Ternary alloy on the hexagonal diamond lattice: how to share the energy among clusters

The infinite hexagonal diamond lattice has sites (1,0,−1), (0,0,0), (0,0,3), (1,0,4), repeated with periods (1,1,0), (−1,2,0) and (0,0,8), with metric R² = 8x² + 8xy + 8y² + z². Each site holds an atom X, Y or Z. An X or Y has the energy −μ, and a pair of them has V, labelled by its symmetry class and species. Z has no energy.

class | R² | example | pairs per site
1 | 9 | (1,0,−1) to (0,0,0), Δz = ±1 | 3/2
1′ | 9 | (0,0,0) to (0,0,3), Δz = ±3 | 1/2

Bound the ground-state energy per site, E₀, for (V₁_XX, V₁_YY, V₁_XY, V₁′_XX, V₁′_YY, V₁′_XY, μ_X, μ_Y) = (8, 1, 2, 6, 2, 1, 8, 6), (4, 1, 2, −1, 1, 1, 3, 4) and (3, 1, 1, 2, −2, −1, 3, 2).

With θ and P the fractions of sites and of ordered pairs that hold those species, the energy per site is E = (3/2)V₁_XX P₁_XX + (3/2)V₁_YY P₁_YY + 3V₁_XY P₁_XY + (1/2)V₁′_XX P₁′_XX + (1/2)V₁′_YY P₁′_YY + V₁′_XY P₁′_XY − μ_X θ_X − μ_Y θ_Y. If a cluster's energy ε averages to E over its symmetry images, then E₀ ≥ min ε. Equal shares divide each coefficient by the number of such terms in the cluster. Optimized shares, from a linear program, move weight between terms that are congruent under the lattice's symmetries. Consistent marginals also allow differences of congruent products that are not in H, which average to zero too. Every bound is checked exactly on all states. The clusters need not be nested, and a site's letter also stands for its value.

sites | cluster | terms in θ_X, θ_Y, P₁_XX, P₁_YY, P₁_XY, P₁′_XX, P₁′_YY, P₁′_XY | states up to symmetry
5 | a (1,0,−4), b (1,0,−1), c (2,−1,0), d (0,0,0), e (1,1,0) | 5, 5, 3, 3, 6, 1, 1, 2 | 90
6 | a (1,0,−1), b (0,0,0), c (1,1,0), d (0,0,3), e (1,1,3), f (1,0,4) | 6, 6, 4, 4, 8, 2, 2, 4 | 216
8 | a (1,0,−1), b (2,−1,0), c (0,0,0), d (1,1,0), e (2,−1,3), f (0,0,3), g (1,1,3), k (1,0,4) | 8, 8, 6, 6, 12, 3, 3, 6 | 771

For (8, 1, 2, 6, 2, 1, 8, 6), take species X where 2x − 2y + 3z ≡ 2 mod 6; species Z for 3; otherwise species Y (4-site cell). Its moments (θ_X, θ_Y, P₁_XX, P₁_YY, P₁_XY, P₁′_XX, P₁′_YY, P₁′_XY) are (1/4, 1/2, 0, 1/2, 0, 0, 0, 1/4), so E₀ ≤ −4. The table gives a lowest state of each cluster under equal shares, and its lower bounds. Gaps, in brackets, are relative to the ordering energy (a uniformly random configuration’s energy minus this one’s), −35/18 + 4 = 37/18. Consistent marginals gain nothing over optimized shares on these clusters.

sites | lowest state | equal | optimized
5 | XZXXX | −32/5 (117%) | −4
6 | ZXXYYY | −53/12 (20%) | −4
8 | ZXXXYYYZ | −19/4 (36%) | −4

So E₀ = −4. On 5 sites equal shares pick XZXXX, which, averaged over the cluster's symmetries, gives ⟨bˣ⟩ = 0 but ⟨cˣ⟩ = 1 (aˣ is 1 if a holds X, and otherwise 0), although these are congruent.

For (4, 1, 2, −1, 1, 1, 3, 4), take species Y where z ≡ 1 mod 2; otherwise species Z (4-site cell). Its moments are (0, 1/2, 0, 0, 0, 0, 0, 0), so E₀ ≤ −2. Gaps, in brackets, are relative to the ordering energy, −13/18 + 2 = 23/18. Consistent marginals gain nothing over optimized shares on these clusters.

sites | lowest state | equal | optimized
5 | YZYYY | −16/5 (94%) | −2
6 | ZXXXXZ | −5/2 (39%) | −2
8 | ZXXXXXXZ | −11/4 (59%) | −2

So E₀ = −2. On 5 sites equal shares pick YZYYY, which gives ⟨bʸ⟩ = 0 but ⟨cʸ⟩ = 1.

For (3, 1, 1, 2, −2, −1, 3, 2), take species Y where x − y ≡ 1 mod 3; otherwise species Z (4-site cell). Its moments are (0, 1/2, 0, 0, 0, 0, 1/2, 0), so E₀ ≤ −3/2. Gaps, in brackets, are relative to the ordering energy, −7/9 + 3/2 = 13/18. Consistent marginals gain nothing over optimized shares on these clusters.

sites | lowest state | equal | optimized
5 | XZXXX | −12/5 (125%) | −3/2
6 | ZYYYYZ | −7/3 (115%) | −3/2
8 | ZYYYYYYZ | −5/2 (138%) | −3/2

So E₀ = −3/2.

The linear programs for the two largest clusters took 0.08 s on 6 sites and 0.2 s on 8 sites.